A one-dimensional cluster A₂B₂C with contact forces

The real line holds two bosons A of mass 2, two bosons B of mass 3 and one particle C of mass 3. H = Σpᵢ²/2mᵢ + Σgᵢⱼδ(xᵢ − xⱼ) over ten pairs (ħ = 1), where g(AA) = −3, g(AB) = −2, g(AC) = −2, g(BB) = −1 and g(BC) = 1. Is A₂B₂C stable, and where is the bottom E of its spectrum?

Decimal bounds, including those on the margin of stability, are rounded outwards (lower ones down, upper ones up). Percentages come from the printed bounds.

A pair of reduced mass μ has the cusp exp(−κ|x|), with κ = −μg: κ(AA) = 3 × 1 = 3, κ(AB) = 2 × 6/5 = 12/5, κ(AC) = 2 × 6/5 = 12/5, κ(BB) = 1 × 3/2 = 3/2 and κ(BC) = −1 × 3/2 = −3/2. So A₂ is bound at −½ × 3 × 3 = −9/2, AB is bound at −½ × 12/5 × 2 = −12/5, AC is bound at −½ × 12/5 × 2 = −12/5 and B₂ is bound at −½ × 3/2 × 1 = −3/4.

Hall–Post: the internal kinetic energy is the sum of the pairs' relative ones with weights (mᵢ + mⱼ)/13, and each weight divides that pair's energy. Dropping the BC repulsion leaves E ≥ −(9/2)/(4/13) − 4 × (12/5)/(5/13) − 2 × (12/5)/(5/13) − (3/4)/(6/13) = −5369/100 = −53.6900.

Barta: E is at least the least Hψ/ψ of any positive ψ. The product ψ of the ten cusps cancels every δ, and decays in each gap at the rate a = Σκ of the pairs spanning it. With vᵢ = −∂ᵢ ln ψ/mᵢ, the 16 orderings up to reflection have
ordering | a | v | Hψ/ψ = −Σ½mv² | probability
AABBC | 51/5, 72/5, 48/5, 9/5 | −51/10, −21/10, 8/5, 13/5, 3/5 | −2247/50 | 0.0429
AABCB | 51/5, 72/5, 48/5, 24/5 | −51/10, −21/10, 8/5, 8/5, 8/5 | −2097/50 | 0.0161
AACBB | 51/5, 72/5, 33/5, 24/5 | −51/10, −21/10, 13/5, 3/5, 8/5 | −2247/50 | 0.0234
ABABC | 51/5, 51/5, 48/5, 9/5 | −51/10, 0, 3/10, 13/5, 3/5 | −1839/50 | 0.0605
ABACB | 51/5, 51/5, 48/5, 24/5 | −51/10, 0, 3/10, 8/5, 8/5 | −1689/50 | 0.0227
ABBAC | 51/5, 51/5, 36/5, 9/5 | −51/10, 0, 1, 27/10, 3/5 | −1767/50 | 0.0807
ABBCA | 51/5, 51/5, 36/5, 51/5 | −51/10, 0, 1, −1, 51/10 | −2751/50 | 0.0142
ABCAB | 51/5, 51/5, 51/5, 24/5 | −51/10, 0, 0, 27/10, 8/5 | −1857/50 | 0.0214
ABCBA | 51/5, 51/5, 51/5, 51/5 | −51/10, 0, 0, 0, 51/10 | −2601/50 | 0.0050
ACABB | 51/5, 36/5, 33/5, 24/5 | −51/10, 1, 3/10, 3/5, 8/5 | −1599/50 | 0.0468
ACBAB | 51/5, 36/5, 51/5, 24/5 | −51/10, 1, −1, 27/10, 8/5 | −2007/50 | 0.0303
BAABC | 24/5, 51/5, 48/5, 9/5 | −8/5, −27/10, 3/10, 13/5, 3/5 | −219/10 | 0.1286
BAACB | 24/5, 51/5, 48/5, 24/5 | −8/5, −27/10, 3/10, 8/5, 8/5 | −189/10 | 0.0482
BABAC | 24/5, 51/5, 36/5, 9/5 | −8/5, −27/10, 1, 27/10, 3/5 | −1023/50 | 0.1715
BACAB | 24/5, 51/5, 51/5, 24/5 | −8/5, −27/10, 0, 27/10, 8/5 | −1113/50 | 0.0227
BBAAC | 24/5, 33/5, 36/5, 9/5 | −8/5, −3/5, −3/10, 27/10, 3/5 | −123/10 | 0.2650
The least value, in ABBCA, proves E ≥ −2751/50 = −55.0200. The probabilities go as 1/Πa, halved for ABCBA and BACAB with no separate mirror image, and averaging with their unrounded values gives E ≤ −25.0479.

The v need not be a gradient. Squaring ∂ᵢ + mᵢvᵢ proves E ≥ −max Σ½mv² whenever the separation speeds of two neighbours, before and after their exchange, add up to at least −2g: 6 for AA, 4 for AB, 4 for AC, 2 for BB and −2 for BC. The optimum rounds to this, with v reversed and negated in mirror images.
ordering | v | Σ½mv²
AABBC | −4.33, −1.33, 1.14, 2.14, 0.5 | 29.7116
AABCB | −4.44, −1.44, 1.51, 1.39, 1.03 | 29.69685
AACBB | −4.29, −1.29, 2.16, 0.28, 1.28 | 29.6418
ABABC | −4.24, −0.87, 0.66, 2.46, 0.78 | 29.53855
ABACB | −4.46, −0.69, 0.36, 1.88, 1.56 | 29.68735
ABBAC | −4.26, −0.77, 0.23, 2.43, 1.77 | 29.72055
ABBCA | −3.64, −0.04, 0.96, −0.97, 3.69 | 29.66185
ABCAB | −4.22, −0.37, −0.39, 2.09, 2.17 | 29.67335
ABCBA | −3.85, 0.07, 0, −0.07, 3.85 | 29.6597
ACABB | −4.6, −0.28, 0.27, 1.09, 2.09 | 29.6848
ACBAB | −3.97, 0.61, −1.37, 1.81, 2.21 | 29.73665
BAABC | −2.81, −2.18, 0.82, 2.69, 1.02 | 29.6837
BAACB | −2.71, −2.48, 0.52, 2.17, 1.84 | 29.5787
BABAC | −2.75, −2.24, 0.48, 2.61, 2.03 | 29.7004
BACAB | −2.5, −2.35, 0, 2.35, 2.5 | 29.795
BBAAC | −2.54, −1.54, −0.26, 2.74, 2.42 | 29.5946
In BBAAC, for instance, BB has 2 × 1 = 2, BA has 1.28 + 2.72 = 4 with BABAC, AA has 2 × 3 = 6 and AC has −0.32 + 4.32 = 4 with BBACA. Hence E ≥ −29.795.

For an upper bound, let the rate in a gap depend freely on the two groups that it separates: a = 9.1 for A–AB₂C, 6.5 for B–A₂BC, 4.2 for C–A₂B₂, 13.1 for A₂–B₂C, 11.1 for AB–ABC, 9.3 for AC–AB₂, 9.2 for B₂–A₂C and 10.6 for BC–A₂B.
ordering | probability, rounded to sum to 1 | v | Σ½mv² | contacts Σga
AABBC | 0.0603 | −4.55, −2, 5/6, 32/15, 1.4 | 35.51 | −27.3 − 26.2 − 10.6 + 4.2 = −59.9
AABCB | 0.0389 | −4.55, −2, 5/6, 41/30, 13/6 | 35.59 | −27.3 − 26.2 + 10.6 + 6.5 = −36.4
AACBB | 0.0449 | −4.55, −2, 1.3, 0.9, 13/6 | 35.49 | −27.3 − 26.2 + 9.2 − 6.5 = −50.8
ABABC | 0.0711 | −4.55, −2/3, 0.25, 32/15, 1.4 | 31.20 | −18.2 − 22.2 − 21.2 + 4.2 = −57.4
ABACB | 0.0460 | −4.55, −2/3, 0.25, 41/30, 13/6 | 31.28 | −18.2 − 22.2 − 21.2 + 6.5 = −55.1
ABBAC | 0.0811 | −4.55, −2/3, 0.6, 2.55, 1.4 | 31.35 | −18.2 − 11.1 − 18.6 − 8.4 = −56.3
ABBCA | 0.0374 | −4.55, −2/3, 0.6, 1/15, 4.55 | 42.62 | −18.2 − 11.1 + 9.3 − 18.2 = −38.2
ABCAB | 0.0439 | −4.55, −2/3, 0, 2.3, 13/6 | 33.70 | −18.2 + 11.1 − 22.2 − 13 = −42.3
ABCBA | 0.0157 | −4.55, −2/3, 0, 2/3, 4.55 | 42.74 | −18.2 + 11.1 + 11.1 − 18.2 = −14.2
ACABB | 0.0632 | −4.55, −1/15, 0.05, 0.9, 13/6 | 28.97 | −18.2 − 18.6 − 18.4 − 6.5 = −61.7
ACBAB | 0.0524 | −4.55, −1/15, −0.6, 2.3, 13/6 | 33.58 | −18.2 + 9.3 − 22.2 − 13 = −44.1
BAABC | 0.0996 | −13/6, −2.3, 0.25, 32/15, 1.4 | 22.16 | −13 − 33.3 − 21.2 + 4.2 = −63.3
BAACB | 0.0643 | −13/6, −2.3, 0.25, 41/30, 13/6 | 22.24 | −13 − 33.3 − 21.2 + 6.5 = −61
BABAC | 0.1135 | −13/6, −2.3, 0.6, 2.55, 1.4 | 22.31 | −13 − 22.2 − 18.6 − 8.4 = −62.2
BACAB | 0.0307 | −13/6, −2.3, 0, 2.3, 13/6 | 24.66 | −13 − 22.2 − 22.2 − 13 = −70.4
BBAAC | 0.1370 | −13/6, −0.9, −0.05, 2.55, 1.4 | 17.70 | −6.5 − 18.4 − 27.9 − 8.4 = −61.2
The unrounded entries give E ≤ −28.0366, and sums of 3, 8 and 24 such functions, with identical particles told apart and then symmetrized, give −28.2258, −28.4895 and −28.5734 (3.5 s).

Against E ≤ −28.5734, relative gaps are 88% for Hall–Post, 93% for Barta and 3.8% for the unrounded v, whose bound is −29.6670 (30 ms). Dropping the BC repulsion lowers that to −34.112. Uncertified, the optimum's multipliers (and the trial state) give probability 0.090 (0.116) to BBAAC, 0.086 (0.103) to BABAC and 0.088 (0.093) to BAABC, the trial state's three likeliest orderings, while ⟨δ⟩ is 4.56 (4.47) for AA, 3.99 (3.93) for AB, 3.38 (3.24) for AC, 3.40 (3.52) for BB and 1.58 (2.04) for BC.

The same bound on the fragments gives thresholds of at least −24.2557 for C + A₂B₂, at least −19.2239 for B + A₂BC, at least −13.0618 for B₂ + A₂C, at least −12.3118 for BC + A₂B, at least −9.6546 for AC + AB₂, at least −8.9738 for A + AB₂C, at least −6.9908 for AB + ABC and at least −5.2501 for A₂ + B₂C. So A₂B₂C is stable, by at least 4.3177, or about 15% of |E|.